Building a superpotential for a spiked oscillator in two dimensions, one function at a time

In the continuum in two dimensions, H = −∇² + V(r) (ħ = 1, mass ½), with V(r) = r² + 10/r⁴. Bound the lowest level E with m = 0 and with |m| = 1 by factorizing H. Errors are relative to the kinetic energy.

Bounds are rounded outwards (lower ones down, upper ones up). Errors come from the printed numbers, unless stated otherwise.

For m = 0 and any φ(r), let A = d/dr − 1/(2r) + φ. On reduced radial functions H = A†A + L, where L = V + φ′ + φ/r − φ², so E ≥ inf L (Barta), as A†A ≥ 0. If the solution of Au = 0 has a finite norm and energy, it gives the upper bound ⟨L⟩. Maximizing inf L is a convex problem. Of 34 candidate terms, each step adds the one that does best and can be rounded and proved in interval arithmetic, with near ties going to the shorter formula. A few of the others, picked by rank, are compared with it, using unrounded and uncertified optima. The tables give each step's bounds, L at a few radii, and the time to round and prove the lower bound. Errors are measured from the middle of the node count's interval.

1. Alone, r e^(−r²) leaves an error of 132%. Using e^(−2r) instead would make it 1.2 times as large, and using r instead would make it 1.3 times as large. With φ = −5r e^(−r²), L = 10/r⁴ + r² − 10e^(−r²) + 10r²e^(−r²) − 25r²e^(−2r²) ≥ 4.9, tightest at r ≈ 1.6.
2. Adding r removes 59% of the error. That gain would be 96% as large with r/√(25 + r²), 79% with a constant and 50% with 1/r². With φ = −7r e^(−r²) + 0.4r, L = 10/r⁴ + 0.8 + 0.84r² − 14e^(−r²) + 19.6r²e^(−r²) − 49r²e^(−2r²) ≥ 5.86, tightest at r ≈ 2.1.
3. Adding 1/r removes 78% of the error. That gain would be 92% as large with e^(−r), 78% with r e^(−0.25r²) and 34% with √r. With φ = −1.7r e^(−r²) + r − 2.6/r, L = 10/r⁴ − 6.76/r² + 7.2 − 12.24e^(−r²) + 6.8r²e^(−r²) − 2.89r²e^(−2r²) ≥ 6.38, tightest at r ≈ 1.3 and 2.2.
4. Adding 1/r² removes 98% of the error. That gain would be 97% as large with r/(0.25 + r²). With φ = 0.2r e^(−r²) + 0.963r − 1.3205/r − 2.7396/r², L = 2.49459184/r⁴ − 4.4956836/r³ − 1.74372025/r² + 5.2764696/r + 4.469283 + 0.072631r² + 1.09584e^(−r²)/r + 0.9282e^(−r²) − 0.7852r²e^(−r²) − 0.04r²e^(−2r²) ≥ 6.5235, tightest at r ≈ 1.0, 1.6 and 2.4.
5. Adding e^(−0.2r) removes 87% of the error. That gain would be 94% as large with r/(4 + r²). With φ = 0.035r e^(−r²) + 0.9916r − 0.46/r − 3.0929/r² − 0.58515e^(−0.2r), φ′ = 0.035(1 − 2r²)e^(−r²) + 0.9916 + 0.46/r² + 6.1858/r³ + 0.11703e^(−0.2r) and L ≥ 6.52629, tightest at r ≈ 1.1, 1.8 and 2.5.

A validated node count gives 6.52671725 < E < 6.52671726, with a kinetic energy near 1.23.
step | lower | error | upper | error | L(0.9) | L(1.5) | L(1.9) | L(2.4) | L(3) | time
1 | 4.9 | 132% | u ∉ L² | – | 11.20 | 4.92 | 5.02 | 6.21 | 9.13 | 10 ms
2 | 5.86 | 54% | ∞ | – | 9.70 | 6.61 | 6.01 | 6.25 | 8.50 | 20 ms
3 | 6.38 | 12% | 6.63 | 8.4% | 10.64 | 6.42 | 6.42 | 6.41 | 6.58 | 40 ms
4 | 6.5235 | 0.26% | 6.526737 | 0.0016% | 6.5386 | 6.5237 | 6.5254 | 6.5235 | 6.5516 | 80 ms
5 | 6.52629 | 0.035% | 6.5267183 | 0.000085% | 6.53577 | 6.52671 | 6.52632 | 6.52630 | 6.52702 | 0.1 s

Refitting without one term multiplies the final unrounded error by 4.6 (r e^(−r²)), 880 (r), 37 (1/r), 63 (1/r²) and 7.7 (e^(−0.2r)). At step 5 the dual optimum (uncertified), the lowest-energy distribution that these terms can't rule out, puts probabilities 0.0880, 0.6232, 0.2875 and 0.0013 at r ≈ 1.085, 1.757, 2.550 and 5.785. Its ⟨r⟩ ≈ 1.93 and ⟨V⟩ ≈ 5.30 compare with the true 1.93 and 5.30.

For |m| = 1, L = V + φ′ + 3φ/r − φ².

1. Alone, r leaves an error of 94%. Using r/√(25 + r²) instead would make it about the same, and using r/(25 + r²) instead would make it 1.1 times as large. With φ = 0.6r, L = 10/r⁴ + 2.4 + 0.64r² ≥ 5.42, tightest at r ≈ 1.8.
2. Adding 1/r² removes 93% of the error. That gain would be 95% as large with r e^(−2r). With φ = 0.88r − 2.98/r², L = 1.1196/r⁴ − 2.98/r³ + 5.2448/r + 3.52 + 0.2256r² ≥ 6.74, tightest at r ≈ 2.0. Here u = r^(3/2) exp(−2.98/r − 0.44r²).
3. Adding r/(4 + r²) removes 99% of the error. That gain would be 98% as large with r e^(−0.25r²). With φ = 0.9942r − 2.936/r² − 0.9298r/(4 + r²), L = 1.379904/r⁴ − 2.936/r³ + 5.8379424/r + 3.9768 + 0.01156636r² − 5.4597856/(r(4 + r²)) − 3.7192/(4 + r²) + 1.84881432r²/(4 + r²) + 0.99507196r²/(4 + r²)² ≥ 6.84171, tightest at r ≈ 1.9.

A validated node count gives 6.84251613 < E < 6.84251614, with a kinetic energy near 1.52.
step | lower | error | upper | error | L(1) | L(1.5) | L(1.9) | L(2.4) | L(3) | time
1 | 5.42 | 94% | ∞ | – | 13.04 | 5.82 | 5.48 | 6.39 | 8.28 | 7 ms
2 | 6.74 | 6.7% | 6.8449 | 0.16% | 7.13 | 6.86 | 6.75 | 6.82 | 7.20 | 20 ms
3 | 6.84171 | 0.053% | 6.8425185 | 0.00016% | 6.84398 | 6.84287 | 6.84172 | 6.84223 | 6.84203 | 70 ms

At step 3 the dual optimum (uncertified), the lowest-energy distribution that these terms can't rule out, puts probabilities 0.0967, 0.8218 and 0.0815 at r ≈ 1.10, 1.92 and 3.31. Its ⟨r⟩ ≈ 1.95 and ⟨V⟩ ≈ 5.31 compare with the true 1.96 and 5.32.

These factorizations alone put the excitation energy between 0.3149 and 0.3163.